Three charges in a plane: a lower bound from the local energy, built term by term

Particles 1, 2 and 3 move in the xy plane with masses 1, 0.25 and 0.25 and charges −1, −3 and 4, and their centre of mass is at rest. The distances of 1 and 2 from 3 are a and b, and from each other u. Throughout, ∇² stands for Σ∇ᵢ²/mᵢ and ∇f·∇g for Σ∇ᵢf·∇ᵢg/mᵢ, summed over the moving particles. E is the ground-state energy. In units with ħ = 1, in which the Coulomb energy of unit charges at unit distance is 1,
  H = −∇²/2 + V, with V = −4/a − 12/b + 3/u.
A large variational calculation gives E ≈ −37.051 (computed), and the continuum starts at −36. The task is to prove a lower bound without a basis set.

The configurations are |a − b| ≤ u ≤ a + b. The cosines of the triangle's angles at 1, 2 and 3 are c₁ = (a² + u² − b²)/(2au), c₂ = (b² + u² − a²)/(2bu) and c = (a² + b² − u²)/(2ab). The lowest state is unique and has no nodes, so it is a function of a, b and u. With Δ = ∇²,
  |∇a|² = 5, |∇b|² = 8, |∇u|² = 5, ∇a·∇b = 4c, ∇a·∇u = c₁, ∇b·∇u = 4c₂, Δa = 5/a, Δb = 8/b, Δu = 5/u.

The local energy of φ = exp(−S) is
  W = Hφ/φ = V + ΔS/2 − |∇S|²/2.
For any state ψ of this form, integration by parts gives ⟨ψ|H − W|ψ⟩ = ∫|∇ψ − ψ∇φ/φ|²/2 ≥ 0, so E ≥ inf W (Barta's inequality). Here S must be finite inside the region. It may have cusps, but no kink across a surface, which would add a delta function to W. W is concave in the coefficients of S, so optimizing them is a convex problem with one constraint for each configuration, and only a few constraints are active. Adding a multiple of f to S changes W at the rate Δf/2 − ∇S·∇f. It can raise the best bound by at most its coefficient times the sum of these rates, weighted by the active constraints' Lagrange multipliers. Limits are for ε → 0⁺. Where W diverges, the constraint is that its leading coefficient is not negative, and the rates are those of that coefficient. The rates use the printed coefficients. Multipliers and optimized values are only computed. The multipliers add up to 1, apart from those where W diverges, and negligible ones are left out. “Proved” means that W ≥ the bound, with its denominators cleared, was verified rigorously for all configurations by Bernstein subdivision. Proved bounds are rounded down, and the gaps and their percentages come from the bounds and E as printed.

Start with S = αa + βb + γu, for which
  W = (5α − 8)/(2a) + 4(β − 3)/b + (5γ + 6)/(2u) − 5α²/2 − 4β² − 5γ²/2 − 4αβc − αγc₁ − 4βγc₂.
With γ = 0, β = 3 and α = 1.6, E ≥ −62 is proved, which leaves a gap of 25 to the computed E.
At the optimum, the active constraints are:
  (1) a = 0.5, b = 1/ε + 0.5, u = 1/ε (particle 2 far away, in line on the same side of 3): W → −5α²/2 − 4αβ + αγ − 4β² − 4βγ − 5γ²/2 + 5α − 8, multiplier 0.5
  (2) a = 1/ε + 0.5, b = 0.5, u = 1/ε (particle 1 far away, in line on the same side of 3): W → −5α²/2 − 4αβ − αγ − 4β² + 4βγ − 5γ²/2 + 8β − 24, multiplier 0.5
  (3) a = ε, b = 0.5 + ε, u = 0.5 (particle 1 at 3, in line on the same side of 3): εW → 5α/2 − 4, multiplier 7
  (4) a = 0.5 + ε, b = ε, u = 0.5 (particle 2 at 3, in line on the same side of 3): εW → 4β − 12, multiplier 6.6
Constraint (1) lies on a = ℓ, b = 1/ε + ℓ, u = 1/ε for some ℓ, where
  W → (5α − 8)/(2ℓ) − 5(α + 0.8β − 0.2γ)²/2 − 12(β + γ)²/5.

Each new term comes from a scan of simple ones, with constants sized from the variational wave function. Every candidate in turn is added, with all the coefficients roughly optimized, and one is picked by how much of the gap it closes, with a penalty for a long Δf. The other candidates shown are sampled afterwards, favouring those that gain, but leaving out any that beat it or nearly tie. Pairs of the candidates shown are tried too, though some may be skipped. A pair is kept only if it looks clearly better than those tried that include the term picked and have no tiny coefficient. The search also tries dropping a term that it added earlier, or changing any constant in it. These tries are reported only when they are adopted.

Round 1. About 190 candidates are tried for a term δf, including these:
  f = a²/(3 + a), Δf = 20/(3 + a) − 25a/(3 + a)² + 10a²/(3 + a)³.
  f = b²/(1 + a + b + u), Δf = 32/(1 + a + b + u) − 5b²/(a(1 + a + b + u)²) − 5b²/(u(1 + a + b + u)²) − 8b(5 + 2c + 2c₂)/(1 + a + b + u)² + 4b²(9 + 4c + c₁ + 4c₂)/(1 + a + b + u)³.
  f = bu/(5 + b + u)², Δf = 5b/(u(5 + b + u)²) + 8u/(b(5 + b + u)²) + 8c₂/(5 + b + u)² − 2b(15 + 8c₂)/(5 + b + u)³ − 16u(3 + c₂)/(5 + b + u)³ + 6bu(13 + 8c₂)/(5 + b + u)⁴.
  f = (u − a)²/(1 + b), Δf = −10(u − a)/(a(1 + b)) + 10(u − a)/(u(1 + b)) + 4(5 − c₁)/(1 + b) − 8(u − a)²/(b(1 + b)²) + 16(c − c₂)(u − a)/(1 + b)² + 16(u − a)²/(1 + b)³.
The rates are left out, because not all their weighted sums are reliable.
With all the coefficients optimized again:
  f | best δ | bound
  a²/(3 + a) | −0.73 | −59.5
  b²/(1 + a + b + u) | −1.9 | −52.2
  bu/(5 + b + u)² | no gain (meaning under about 1% of what is left to gain)
  (u − a)²/(1 + b) | no gain
Keep b²/(1 + a + b + u), so that S = αa + βb + γu + δb²/(1 + a + b + u).
With δ = −2, γ = 1.5, β = 3.03 and α = 1.6, E ≥ −52.4 is proved, which leaves a gap of 15.
At the optimum, the active constraints are:
  (1) a = 1/ε² + 1/ε, b = 1/ε, u = 1/ε² (both far away, in line on the same side of 3): W → −5α²/2 − 4αβ − αγ − 4β² + 4βγ − 5γ²/2, multiplier 0.49
  (2) a = 1.455, b = 0.068, u = 1.413 (51° apart as seen from 3): multiplier 0.42
  (3) a = 1/ε, b = 2/ε, u = 1/ε (both far away, in line on the same side of 3): W → −5α²/2 − 4αβ + αγ − 2αδ − 4β² − 4βγ − 4βδ − 5γ²/2 − 2γδ − δ², multiplier 0.09
  (4) a = ε², b = ε + ε², u = ε (both at 3, in line on the same side of 3): ε²W → 5α/2 − 4, multiplier 7.3

Round 2. About 190 candidates are tried for a term ηf, including these:
  f = u²/(1 + u), Δf = 20/(1 + u) − 25u/(1 + u)² + 10u²/(1 + u)³.
  f = u²/(2 + a + b)², Δf = 20/(2 + a + b)² − 10u²/(a(2 + a + b)³) − 16u²/(b(2 + a + b)³) − 8u(c₁ + 4c₂)/(2 + a + b)³ + 6u²(13 + 8c)/(2 + a + b)⁴.
  f = (a − b)²/(2 + a + b)², Δf = 10(a − b)/(a(2 + a + b)²) − 16(a − b)/(b(2 + a + b)²) + 2(13 − 8c)/(2 + a + b)² − 10(a − b)²/(a(2 + a + b)³) − 16(a − b)²/(b(2 + a + b)³) + 24(a − b)/(2 + a + b)³ + 6(13 + 8c)(a − b)²/(2 + a + b)⁴.
  f = ln(1 + a), Δf = 5/(a(1 + a)) − 5/(1 + a)².
With all the coefficients optimized again:
  f | rates at (1), (2), (3), (4) | weighted sum | best η | bound
  u²/(1 + u) | 3.0, 0.20, −14, 0 | 0.29 | no gain
  u²/(2 + a + b)² | 0, −0.53, 0, 0 | −0.22 | no gain
  (a − b)²/(2 + a + b)² | 0, −11, 0, 0 | −4.6 | −0.19 | −51.7
  ln(1 + a) | 0, −6.6, 0, 2.5 | 15 | 1.2 | −47.0
Keep ln(1 + a), so that S = αa + βb + γu + δb²/(1 + a + b + u) + η ln(1 + a).
With η = 1, δ = −2, γ = 1, β = 3.1 and α = 0.64, E ≥ −47.2 is proved, which leaves a gap of 10.
At the optimum, the active constraints are:
  (1) a = 0.578, b = 0.102, u = 0.522 (52° apart as seen from 3): multiplier 0.6
  (2) a = 0.079, b = 0.436, u = 0.357 (in line on the same side of 3): multiplier 0.36
  (3) a = 1/ε², b = 1/ε, u = 1/ε² + 1/ε (both far away, in line on opposite sides of 3): W → −5α²/2 + 4αβ − αγ − 4β² − 4βγ − 5γ²/2, multiplier 0.04

Round 3. About 180 candidates are tried for a term ζf, including these:
  f = b/(1 + a + u), Δf = 8/(b(1 + a + u)) − 8(c + c₂)/(1 + a + u)² − 5b/(a(1 + a + u)²) − 5b/(u(1 + a + u)²) + 4b(5 + c₁)/(1 + a + u)³.
  f = (u − a)²/(5 + a + u)², Δf = −10(u − a)/(a(5 + a + u)²) + 10(u − a)/(u(5 + a + u)²) + 4(5 − c₁)/(5 + a + u)² − 10(u − a)²/(a(5 + a + u)³) − 10(u − a)²/(u(5 + a + u)³) + 12(5 + c₁)(u − a)²/(5 + a + u)⁴.
  f = (a − b)/(0.5 + a + b), Δf = 5/(a(0.5 + a + b)) − 8/(b(0.5 + a + b)) − 5(a − b)/(a(0.5 + a + b)²) − 8(a − b)/(b(0.5 + a + b)²) + 6/(0.5 + a + b)² + 2(13 + 8c)(a − b)/(0.5 + a + b)³.
  f = (b − u)²/(2 + b + u)³, Δf = 16(b − u)/(b(2 + b + u)³) − 10(b − u)/(u(2 + b + u)³) + 2(13 − 8c₂)/(2 + b + u)³ − 24(b − u)²/(b(2 + b + u)⁴) − 15(b − u)²/(u(2 + b + u)⁴) − 36(b − u)/(2 + b + u)⁴ + 12(13 + 8c₂)(b − u)²/(2 + b + u)⁵.
  f = u²/(a + b), Δf = 20/(a + b) − 5u²/(a(a + b)²) − 8u²/(b(a + b)²) − 4u(c₁ + 4c₂)/(a + b)² + 2u²(13 + 8c)/(a + b)³.
  f = au/(a + b + u), Δf = (4a⁴ + 5a³b − 8a³u + 2a²b² − 2ab²u − 8au³ − b⁴ + 2b²u² + 5bu³ + 4u⁴)/(abu(a + b + u)²).
With all the coefficients optimized again:
  f | rates at (1), (2), (3) | weighted sum | best ζ | bound
  b/(1 + a + u) | 7.1, −19, 0 | −2.6 | −0.16 | −46.7
  (u − a)²/(5 + a + u)² | 0.17, −0.00041, 0 | 0.10 | 2.9 | −46.8
  (a − b)/(0.5 + a + b) | −15.3, 29.0, 0 | 1.3 | no gain
  (b − u)²/(2 + b + u)³ | 0.47, 0.12, 0 | 0.33 | 1.4 | −46.7
  u²/(a + b) | 29, 15, −18 | 22 | 0.21 | −43.7
  au/(a + b + u) | −4.4, 1.7, 4.1 | −1.9 | −0.30 | −46.7
Keep u²/(a + b), so that S = αa + βb + γu + δb²/(1 + a + b + u) + η ln(1 + a) + ζu²/(a + b).
With ζ = 0.2, η = 1.2, δ = −1.9, γ = 0.4, β = 3.22 and α = 0.6, E ≥ −43.9 is proved, which leaves a gap of 6.8.
At the optimum, the active constraints are:
  (1) a = 0.692, b = 0.164, u = 0.528 (in line on the same side of 3): multiplier 0.5
  (2) a = 0.18, b = 0.67, u = 0.49 (in line on the same side of 3): multiplier 0.21
  (3) a = 1/ε², b = 1/ε, u = 1/ε² + 1/ε (both far away, in line on opposite sides of 3): W → −5α²/2 + 4αβ − αγ − αζ − 4β² − 4βγ − 4βζ − 5γ²/2 − 5γζ − 5ζ²/2, multiplier 0.18
  (4) a = 0.801, b = 0.036, u = 0.837 (in line on opposite sides of 3): multiplier 0.11
  (5) a = ε², b = ε + ε², u = ε (both at 3, in line on the same side of 3): ε²W → 5α/2 − 5ζ/2 + 5η/2 − 4, multiplier 2.1

Round 4. About 180 candidates are tried for a term κf, including these:
  f = a²/(5 + b + u), Δf = 20/(5 + b + u) − 8a²/(b(5 + b + u)²) − 5a²/(u(5 + b + u)²) − 4a(4c + c₁)/(5 + b + u)² + 2a²(13 + 8c₂)/(5 + b + u)³.
  f = ln(3 + u), Δf = 5/(u(3 + u)) − 5/(3 + u)².
  f = u²/(10 + a + b + u), Δf = 20/(10 + a + b + u) − 5u²/(a(10 + a + b + u)²) − 8u²/(b(10 + a + b + u)²) − u(25 + 4c₁ + 16c₂)/(10 + a + b + u)² + 4u²(9 + 4c + c₁ + 4c₂)/(10 + a + b + u)³.
  f = ln(0.5 + b² + u²), Δf = 8(13 + 8a² + 2b² + 8u²)/(1 + 2b² + 2u²)².
  f = b²/(a + u), Δf = 32/(a + u) − 5b²/(a(a + u)²) − 5b²/(u(a + u)²) − 16b(c + c₂)/(a + u)² + 4b²(5 + c₁)/(a + u)³.
  f = (b − u)³/(3 + a)², Δf = 24(b − u)²/(b(3 + a)²) − 15(b − u)²/(u(3 + a)²) + 6(13 − 8c₂)(b − u)/(3 + a)² − 10(b − u)³/(a(3 + a)³) + 12(b − u)²(c₁ − 4c)/(3 + a)³ + 30(b − u)³/(3 + a)⁴.
  f = a²/(1 + a), Δf = 20/(1 + a) − 25a/(1 + a)² + 10a²/(1 + a)³.
With all the coefficients optimized again:
  f | rates at (1), (2), (3), (4), (5) | weighted sum | best κ | bound
  a²/(5 + b + u) | −3.1, 0.65, 61, 2.1, 0 | 9.8 | 0.045 | −43.4
  ln(3 + u) | 3.1, −1.9, 0, −3.8, 0 | 0.73 | 0.74 | −43.4
  u²/(10 + a + b + u) | 1.5, −0.077, −8.2, −2.1, 0 | −0.97 | −0.47 | −43.5
  ln(0.5 + b² + u²) | 28, −29, 0, −8.5, 0 | 7.0 | 0.46 | −42.6
  b²/(a + u) | 6.5, −35, 0, 8.8, −2.5 | −8.4 | −0.21 | −42.4
  (b − u)³/(3 + a)² | −2.1, 0.087, −9.3, 13, 0 | −1.3 | no gain
  a²/(1 + a) | −8.6, 2.3, 9.3, 7.0, 0 | −1.4 | −1.3 | −43.1
Keep b²/(a + u), so that S = αa + βb + γu + δb²/(1 + a + b + u) + η ln(1 + a) + ζu²/(a + b) + κb²/(a + u).
With κ = −0.2, ζ = 0.2, η = 1, δ = −1.3, γ = 0.38, β = 3.21 and α = 0.65, E ≥ −42.7 is proved, which leaves a gap of 5.6.
At the optimum, the active constraints are:
  (1) a = 0.68, b = 0.17, u = 0.53 (24° apart as seen from 3): multiplier 0.52
  (2) a = 1/ε², b = 1/ε, u = 1/ε² + 1/ε (both far away, in line on opposite sides of 3): W → −5α²/2 + 4αβ − αγ − αζ − 4β² − 4βγ − 4βζ − 5γ²/2 − 5γζ − 5ζ²/2, multiplier 0.2
  (3) a = 0.26, b = 1.24, u = 0.98 (in line on the same side of 3): multiplier 0.18
  (4) a = 0.7, b = 0.03, u = 0.73 (in line on opposite sides of 3): multiplier 0.08
  (5) a = 0.009, b = 0.064, u = 0.073 (in line on opposite sides of 3): multiplier 0.02

Round 5. About 180 candidates are tried for a term νf, including these:
  f = (b − u)/(0.5 + b + u), Δf = 8/(b(0.5 + b + u)) − 5/(u(0.5 + b + u)) − 8(b − u)/(b(0.5 + b + u)²) − 5(b − u)/(u(0.5 + b + u)²) − 6/(0.5 + b + u)² + 2(13 + 8c₂)(b − u)/(0.5 + b + u)³.
  f = ln(0.5 + a² + b²), Δf = 8(13 + 8a² + 2b² + 8u²)/(1 + 2a² + 2b²)².
  f = (b − u)²/(1 + a)², Δf = 16(b − u)/(b(1 + a)²) − 10(b − u)/(u(1 + a)²) + 2(13 − 8c₂)/(1 + a)² − 10(b − u)²/(a(1 + a)³) + 8(b − u)(c₁ − 4c)/(1 + a)³ + 30(b − u)²/(1 + a)⁴.
  f = ln(0.5 + b² + u²).
  f = abu/(3 + a + b + u)³.
With all the coefficients optimized again:
  f | rates at (1), (2), (3), (4), (5) | weighted sum | best ν | bound
  (b − u)/(0.5 + b + u) | −11, 0, −4.4, 130, 35 | 4.6 | no gain
  ln(0.5 + a² + b²) | −13, 0, −30, 29, 47 | −8.9 | −0.055 | −42.1
  (b − u)²/(1 + a)² | 11.8, 0, −3.50, −62.2, 4.22 | 0.61 | 0.34 | −42.4
  ln(0.5 + b² + u²) | 25, 0, −27, −5.3, 41 | 8.5 | 0.39 | −41.4
  abu/(3 + a + b + u)³ | −0.037, 0, −0.076, 0.59, 0.036 | 0.015 | no gain
Keep ln(0.5 + b² + u²), so that S = αa + βb + γu + δb²/(1 + a + b + u) + η ln(1 + a) + ζu²/(a + b) + κb²/(a + u) + ν ln(0.5 + b² + u²).
With ν = 0.4, κ = −0.2, ζ = 0.17, η = 1.5, δ = −2.3, γ = −0.28, β = 3.23 and α = 0.18, E ≥ −41.5 is proved, which leaves a gap of 4.4.
At the optimum, the active constraints are:
  (1) a = 0.76, b = 0.21, u = 0.65 (51° apart as seen from 3): multiplier 0.44
  (2) a = 0.2, b = 0.65, u = 0.47 (22° apart as seen from 3): multiplier 0.24
  (3) a = 0.945, b = 0.083, u = 1.028 (in line on opposite sides of 3): multiplier 0.24
  (4) a = 0.45, b = 0.15, u = 0.3 (in line on the same side of 3): multiplier 0.08
  (5) a = 0.247ε, b = ε, u = 1.247ε (both at 3, in line on opposite sides of 3): the coefficient of 1/ε in W, multiplier 0.35

Round 6. About 180 candidates are tried for a term τf, including these:
  f = au/(2 + a + u), Δf = 5a/(u(2 + a + u)) + 5u/(a(2 + a + u)) + 2c₁/(2 + a + u) − a(15 + 2c₁)/(2 + a + u)² − u(15 + 2c₁)/(2 + a + u)² + 4au(5 + c₁)/(2 + a + u)³.
  f = (u − a)²/(2 + a + u)³, Δf = −10(u − a)/(a(2 + a + u)³) + 10(u − a)/(u(2 + a + u)³) + 4(5 − c₁)/(2 + a + u)³ − 15(u − a)²/(a(2 + a + u)⁴) − 15(u − a)²/(u(2 + a + u)⁴) + 24(5 + c₁)(u − a)²/(2 + a + u)⁵.
  f = au/(2 + a + u)², Δf = 5a/(u(2 + a + u)²) + 5u/(a(2 + a + u)²) + 2c₁/(2 + a + u)² − 2a(15 + 2c₁)/(2 + a + u)³ − 2u(15 + 2c₁)/(2 + a + u)³ + 12au(5 + c₁)/(2 + a + u)⁴.
  f = ln(0.5 + a² + b²).
  f = au/(1 + a + u), Δf = 5a/(u(1 + a + u)) + 5u/(a(1 + a + u)) + 2c₁/(1 + a + u) − a(15 + 2c₁)/(1 + a + u)² − u(15 + 2c₁)/(1 + a + u)² + 4au(5 + c₁)/(1 + a + u)³.
With all the coefficients optimized again:
  f | rates at (1), (2), (3), (4), (5) | weighted sum | best τ | bound
  au/(2 + a + u) | −0.75, −1.6, −0.66, 1.2, 0 | −0.78 | −0.72 | −40.9
  (u − a)²/(2 + a + u)³ | 0.13, 0.65, 0.067, −0.043, 0 | 0.23 | 4.5 | −40.7
  au/(2 + a + u)² | −0.29, −0.66, −0.21, 0.26, 0 | −0.32 | −5.3 | −40.3
  ln(0.5 + a² + b²) | −9.7, −25, 22, −4.4, 0 | −5.3 | −0.17 | −40.8
  au/(1 + a + u) | −1.2, −2.6, −0.94, 1.5, 0 | −1.3 | −0.77 | −40.7
Keep au/(2 + a + u)², so that S = αa + βb + γu + δb²/(1 + a + b + u) + η ln(1 + a) + ζu²/(a + b) + κb²/(a + u) + ν ln(0.5 + b² + u²) + τau/(2 + a + u)².
With τ = −5, ν = 0.4, κ = −0.34, ζ = 0.14, η = 1.4, δ = −1.7, γ = −0.02, β = 3.17 and α = 0.39, E ≥ −40.5 is proved, which leaves a gap of 3.4.

In all, S = 0.39a + 3.17b − 0.02u − 1.7b²/(1 + a + b + u) + 1.4 ln(1 + a) + 0.14u²/(a + b) − 0.34b²/(a + u) + 0.4 ln(0.5 + b² + u²) − 5au/(2 + a + u)²
gives E ≥ −40.5. The gap is 14% of the first one, and 330% of the binding energy. Optimized, all the terms give −40.3, and leaving out one that was added earlier would give:
  without b²/(1 + a + b + u): −44.9
  without ln(1 + a): −48.1
  without u²/(a + b): −42.3
  without b²/(a + u): −42.1
  without ln(0.5 + b² + u²): −42.3